Stability against breakup of a biexciton with hole masses 12 and 1 and electron masses 12 and 1 in a plane

Four point charges move in a continuous plane, with H = Σ pᵢ²/2mᵢ + Σᵢ<ⱼ qᵢqⱼ/rᵢⱼ and ħ = 1. Particles 1 to 4 have charges +1, −1, +1, −1 and masses 12, 12, 1, 1. E is the bottom of the spectrum, at zero total momentum. Labels such as 12 name groups of particles. Is there a bound state, and by how much?

All bounds are rounded outwards (lower ones down, upper ones up). Percentages come from the printed numbers and, except the first trial function's, are rounded down.

By the HVZ theorem the continuum starts at the lowest breakup into two fragments. A trial energy proves binding only against lower bounds on those. A fragment with no attraction counts as 0, and a pair with attraction −g/r and ν = 1/mᵢ + 1/mⱼ has −2g²/ν. Triples are bounded below by a verified local energy (Barta) or by their pairs. Upper bounds come from Gaussians or from their own breakups. Rounded outwards:
12: g = 1, ν = 1/6, energy −12
14, 23: g = 1, ν = 13/12, energy [−1.84616, −1.84615]
34: g = 1, ν = 2, energy −1
123, 124: [−12.02832, −12.00000], not shown to be below its pair 12
134, 234: [−1.86030, −1.85293], at least 0.36% below its pair 14

The breakups, up to symmetry, are:
fragments | their charges | energy
12 + 34 | 0, 0 | −13
123 + 4 | +1, −1 | [−12.02832, −12.00000]
14 + 23 | 0, 0 | [−3.69232, −3.69230]
134 + 2 | +1, −1 | [−1.86030, −1.85293]
13 + 24 | +2, −2 | 0
The lowest is 12 + 34.

A first trial function is exp(−Σ aᵢⱼrᵢⱼ²), with a₁₂ = 57, a₁₄ = a₂₃ = 0.0090, a₃₄ = 0.39 and the rest zero. Its kinetic energy is Σaν ≈ (57 × 1/6 + 2 × 0.0090 × 13/12 + 0.39 × 2) ≈ 10.30. Each ⟨1/r⟩ is √(2π/Ω), where Ω is the pair's resistance in a network of conductances aᵢⱼ: Ω₁₂ = 0.01754, Ω₁₃ = Ω₂₄ = 56.19, Ω₁₄ = Ω₂₃ = 56.19, Ω₃₄ = 2.535. The potential energy is −18.93 + 2 × 0.3344 − 2 × 0.3344 − 1.574 ≈ −20.50. The total, about −10.20, is 22% short of −13.00000.

Sums of such Gaussians, symmetrized and with every aᵢⱼ locally optimized as a random search adds terms, under a growing cap on their widths, give in ball arithmetic the upper bounds U. Margins are relative, and rounded down.
Gaussians | U | margin below −13.00000 | seconds
1 | −10.203 | −21.6% | 0.06
3 | −12.619 | −2.94% | 0.3
8 | −12.947 | −0.408% | 0.7
20 | −12.99587 | −0.0318% | 1.6
60 | −12.99971 | −0.00224% | 3.4
200 | −12.99984 | −0.00124% | 12

The best U stays 1.6×10⁻⁴ above the fragments' upper bound, with ⟨r₁₃⟩ = 37 in the last trial state. So no binding is found, though these bounds don't exclude it. A separate splitting of H into triples gives E ≥ −13.086, so the binding energy is at most 0.0860.